Casimir bounds for Cr₅Mn as a triangle with a dangling site on each vertex

Sites 1…5 are Cr³⁺ (s = 3/2); site 6 is Mn²⁺ (s = 5/2). H = Σ J Sᵢ·Sⱼ over 6 bonds (model values, cm⁻¹):
J = 20 on 1–2
J = 10 on 1–3, 1–4, 2–3, 2–5
J = 4 on 3–6
Bound E₀, the lowest of its 6144 energies, by splitting H into solvable pieces.

Bounds are rounded outwards (lower ones down, upper ones up). Gaps, the slack and its shares come from the printed numbers.

If H is a sum of pieces, E₀ is at least the sum of their lowest eigenvalues. S(A) sums the spins on the sites A, so S(A)² = Σ s(s+1) + 2Σ Sᵢ·Sⱼ. Two such spins of sizes a and b, coupled to c (written a ⊗ b → c), have S(A)·S(B) = [c(c+1) − a(a+1) − b(b+1)]/2. Images are under (1 2)(4 5).

Minimizing each bond, E₀ ≥ −20×(3/2)×(3/2 + 1) − 4×10×(3/2)×(3/2 + 1) − 4×(3/2)×(5/2 + 1) = −246. That would need S₁·S(2,3,4) = −3×3.75 = −11.25, below its minimum −8.25.

A star is a site with some of its neighbours. A linear program shares the couplings among stars:
  10 S₁·S(2,3,4) ≥ −10×(3/2)×(9/2 + 1) = −82.5; likewise S₂·S(1,3,5)
  4 S₃·S₆ ≥ −4×(3/2)×(5/2 + 1) = −21
Pairs in several pieces get their full J: 2×10 = 20 on 1–2 (and pairs equivalent by symmetry). So E₀ ≥ −2×82.5 − 21 = −186. No weights do better: ⟨Sᵢ·Sⱼ⟩ = −2.25 on 1–2, 1–3, 2–3; −3.75 on 1–4, 2–5; −5.25 on 3–6 obeys all such inequalities at this energy. But it makes S(1,2,3)² = 11.25 + 2×(−3×2.25) = −2.25, below its minimum 0.75.

Adding triangles:
  5 S₁·S(2,4) ≥ −5×(3/2)×(3 + 1) = −30; likewise S₂·S(1,5)
  5 S(1,2,3)² ≥ 5×(1/2)×(3/2) = 3.75
  5 S₁·S₄ ≥ −5×(3/2)×(3/2 + 1) = −18.75; likewise S₂·S₅
  4 S₃·S₆ ≥ −4×(3/2)×(5/2 + 1) = −21
Pairs in several pieces get their full J: 10 + 2×5 = 20 on 1–2; 2×5 = 10 on 1–4 (and pairs equivalent by symmetry). Subtract the squares' s(s+1) terms, 15×3.75 = 56.25. So E₀ ≥ −2×30 + 3.75 − 2×18.75 − 21 − 56.25 = −171.

S(A)², S(B)² and S(A)·S(B) commute, so mixed pieces are solvable too, bonded or not:
  6 S₁·S(2,3,4) + 1.25 S(2,3,4)² is least at 3/2 ⊗ 7/2 → 2: 6×(−6.75) + 1.25×15.75 = −20.8125 [2 images]
  4 S₁·S(2,4) ≥ −4×(3/2)×(3 + 1) = −24; likewise S₂·S(1,5)
  −2.5 S₄·S(2,3) + 0.75 S(2,3)² is least at 3/2 ⊗ 2 → 7/2: −2.5×3 + 0.75×6 = −3 [2 images]
  4 S₃·S₆ ≥ −4×(3/2)×(5/2 + 1) = −21
Pairs in several pieces get their full J: 2×6 + 2×4 = 20 on 1–2; 6 + 2.5 + 1.5 = 10 on 1–3; 6 + 4 = 10 on 1–4; 2.5 − 2.5 = 0 on 1–5, 3–4 (and pairs equivalent by symmetry). Subtract the squares' s(s+1) terms, 10.5×3.75 = 39.375. So E₀ ≥ −2×20.8125 − 2×24 − 2×3 − 21 − 39.375 = −156.

Any state's mean energy bounds E₀ from above. A collinear state with 2, 3, 4 down frustrates 2–3 and gives −45 − 3×22.5 − 15 + 22.5 = −105. In a coupled state Sᵢ acts as gᵢS(A) (projection theorem), with g = 1 at first. Joining A to B adds the energy K times the product S(A)·S(B), where K = Σ J gᵢgⱼ over the bonds between them:
  Align S(1,5) to 3: g = 1/2.
  Align S(2,4) to 3: g = 1/2.
  S(1,5) with S(2,4), 3 ⊗ 3 → 0: product (0 − 12 − 12)/2 = −12, K = 20×(1/2)×(1/2) + 2×10×(1/2)×(1/2) = 10, energy −120.
  S₃ with S₆, 3/2 ⊗ 5/2 → 1: product (2 − 3.75 − 8.75)/2 = −5.25, K = 4, energy −21.
So E₀ ≤ −120 − 21 = −141, with S = 1 carried by S(3,6).

method | certified E₀ | relative gap to −146.08
6 bonds | ≥ −246.00 | 68%
+ 12 stars | ≥ −186.00 | 27%
+ 1 triangle | ≥ −171.00 | 17%
7 pieces as above | ≥ −156.00 | 6.8%
SDP, ⟨O†O⟩ ≥ 0 for O linear in the spins (9 moments, <0.1 s) | ≥ −182.29 | 25%
SDP, O quadratic (75 moments, <0.1 s) | ≥ −148.32 | 1.5%
collinear | ≤ −105.00 | 28%
coupled | ≤ −141.00 | 3.5%
diagonalization (blocks ≤ 150, <0.1 s) | −146.09 to −146.08 | 0

Uncertified ⟨Sᵢ·Sⱼ⟩, averaged over images, in the ground state (coupled state in brackets): −2.67 (−3.00) on 1–2, −0.58 (0.00) on 1–3, −3.04 (−3.00) on 1–4, −5.06 (−5.25) on 3–6. The last split's slack, −146.08 + 156 = 9.92, divides among its pieces by how far their means in that state (from unrounded correlations) exceed their minima:
piece | mean | minimum | share with images
6 S₁·S(2,3,4) + 1.25 S(2,3,4)² | −18.8 | −20.8125 | 41%
−2.5 S₄·S(2,3) + 0.75 S(2,3)² | −1.6 | −3 | 28%
4 S₁·S(2,4) | −22.83 | −24 | 24%
4 S₃·S₆ | −20.24 | −21 | 8%
Rounding makes the shares total 101%.

Diagonalization finds S = 1 for the ground state. It puts other total spins, led by 0, above −142.83, so at least 3.25 cm⁻¹ higher.